Bose–Bose mixture on the zigzag chain at filling 1/2 + 1/2

Each site of the infinite zigzag chain (short bonds join i to i + 1, and long bonds i to i + 2) holds any number of bosons a and b, with n = n_a + n_b. A site has 2 short bonds and 2 long bonds.
H = −Σ_short K_ij − ¼ Σ_long K_ij + Σ u_i, with K_ij = a_i†a_j + ½b_i†b_j + h.c. and u = n_a(n_a − 1) + n_b(n_b − 1) + ½n_a n_b.
Bound e, the lowest energy per site at mean density ⟨n_a⟩ = 1/2 and ⟨n_b⟩ = 1/2.

Bounds and percentage ranges are rounded outwards (lower ends down, upper ends up). Gaps and other percentages come from the printed numbers.

Anderson's bound writes H as a sum of overlapping cluster Hamiltonians h, each at least its lowest level. A chemical potential handles the density: replacing u by v = u + 1.4n_a + 0.2n_b shifts e by 0.8. Each h conserves N = Σ n, so small N can be diagonalized (levels at or near the minimum are rounded down, to certified floors). For the tail of large N, h is bounded by a sum of one-site floors, since K_ij ≤ κ_i + κ_j with κ = n_a + ½n_b, and minimizing over the composition gives u ≥ (5/8)n² − n. Of the coefficients of n_a and n_b, the lower is used for n.
A short bond has h = −K₁₂ + 0.4(v₁ + v₂). On |a, b⟩, |ab, 0⟩ (symmetrized) it is [0.64, −3/2; −3/2, 0.84]. For N = 0…5 the lowest levels, with their (N_a, N_b), are 0, −0.44 (1, 0), −0.7634 (1, 1), −0.761 (1, 2), −0.642 (2, 2), −0.148 (2, 3). For whole n the floor is 0.25n² − 0.84n ≥ 0.6n − 2.07 on each end, so h ≥ 0.6N − 4.14, which is at least −0.54 from N = 6 on.
A long bond has 1/4 times the h of a short bond.
So e ≥ −0.8 − 0.7634 − 0.1909 ≥ −1.755.

Trial states bound e from above. The best Gutzwiller product of one-site states that was found has probabilities P(0), P(1), … ≈ 0.293, 0.460, 0.207, 0.037, 0.003, <0.001, … with |⟨a⟩| = 0.69 and |⟨b⟩| = 0.67. From its unrounded amplitudes, on-site energy 0.349 and hopping −1.768 give e ≤ −1.419. Products of clusters of 2 sites, holding 1/2 of the short bonds, give −1.432. Matrix-product states of bond dimension 2, 4 and 8 give −1.455, −1.478 and −1.483.

In the table, a cluster's bonds first have equal weights within a class, each with its share of its ends. Then each u, n_a, n_b and bond gets its own weight. The chemical potential is optimized for every entry. Sectors up to the listed N are certified one by one, on symmetric states, which hold the lowest level by Perron–Frobenius. Gaps from the reweighted bounds to −1.483 are relative to T = 1.78, the size of the hopping energy in the matrix-product state.
clusters | sites | N ≤ | states in the largest sector | e ≥ (equal) | e ≥ (reweighted) | gap | seconds
bonds | 2, 2 | 18 | 50 | −1.755 | −1.755 | 15% | 1
pairs of adjacent bonds of one class | 3, 3 | 10 | 225 | −1.601 | −1.601 | 6.6% | 1
triangles | 3 | 10 | 225 | −1.598 | −1.598 | 6.5% | 0.8
two triangles on one bond | 4 | 12 | 3536 | −1.576 | −1.573 | 5.1% | 6

Once averaged over the lattice's symmetries, a state has the same ⟨n⟩, ⟨u⟩ and ⟨K⟩ throughout each class, and reweighting exploits that. The optimum of the equally weighted two triangles on one bond has these uncertified averages:
part | averages | its best share of the class's u or K
α: 2 sites of degree 2 | ⟨n⟩ = 1.00, ⟨u⟩ = 0.229 | 0.23
β: 2 sites of degree 3 | ⟨n⟩ = 1.00, ⟨u⟩ = 0.252 | 0.77
2 short bonds α–β | ⟨K⟩ = 1.47 | 0.50
2 long bonds α–β | ⟨K⟩ = 1.43 | 1.00
1 short bond β–β | ⟨K⟩ = 1.45 | 0.50
After reweighting, ⟨u⟩ = 0.247 on sites, ⟨K⟩ = 1.46 on short bonds and ⟨K⟩ = 1.45 on long bonds. Leaving the weights of n, of u or of the bonds unoptimized gives −1.574, −1.576 or −1.575. With all weights free, also making equivalent sites agree on every P(n) up to n = 4 adds nothing visible. At the reweighted optimum (−1.573) the 4-site cluster has N = 4, and P(n) ≈ 0.267, 0.491, 0.217, 0.024, 0.001, <0.001, … on a site of degree 3, against 0.278, 0.478, 0.212, 0.030, 0.002, <0.001, … in the matrix-product state. Thus −1.573 ≤ e ≤ −1.483, and the Gutzwiller bound is too high by 3.5% to 8.7% of T.

With the hopping scaled by s, using reweighted triangles:
s | e ≥ | Gutzwiller e ≤
1/4 | −0.276 | −0.187
1/2 | −0.698 | −0.564
3/4 | −1.143 | −0.982
5/4 | −2.057 | −1.865
3/2 | −2.519 | −2.316
2 | −3.448 | −3.230
As e is concave in s, the true hopping energy at s = 1 is at least (−3.448 + 1.483)/1 = −1.965 and at most (−1.483 + 0.276)/0.75 < −1.609.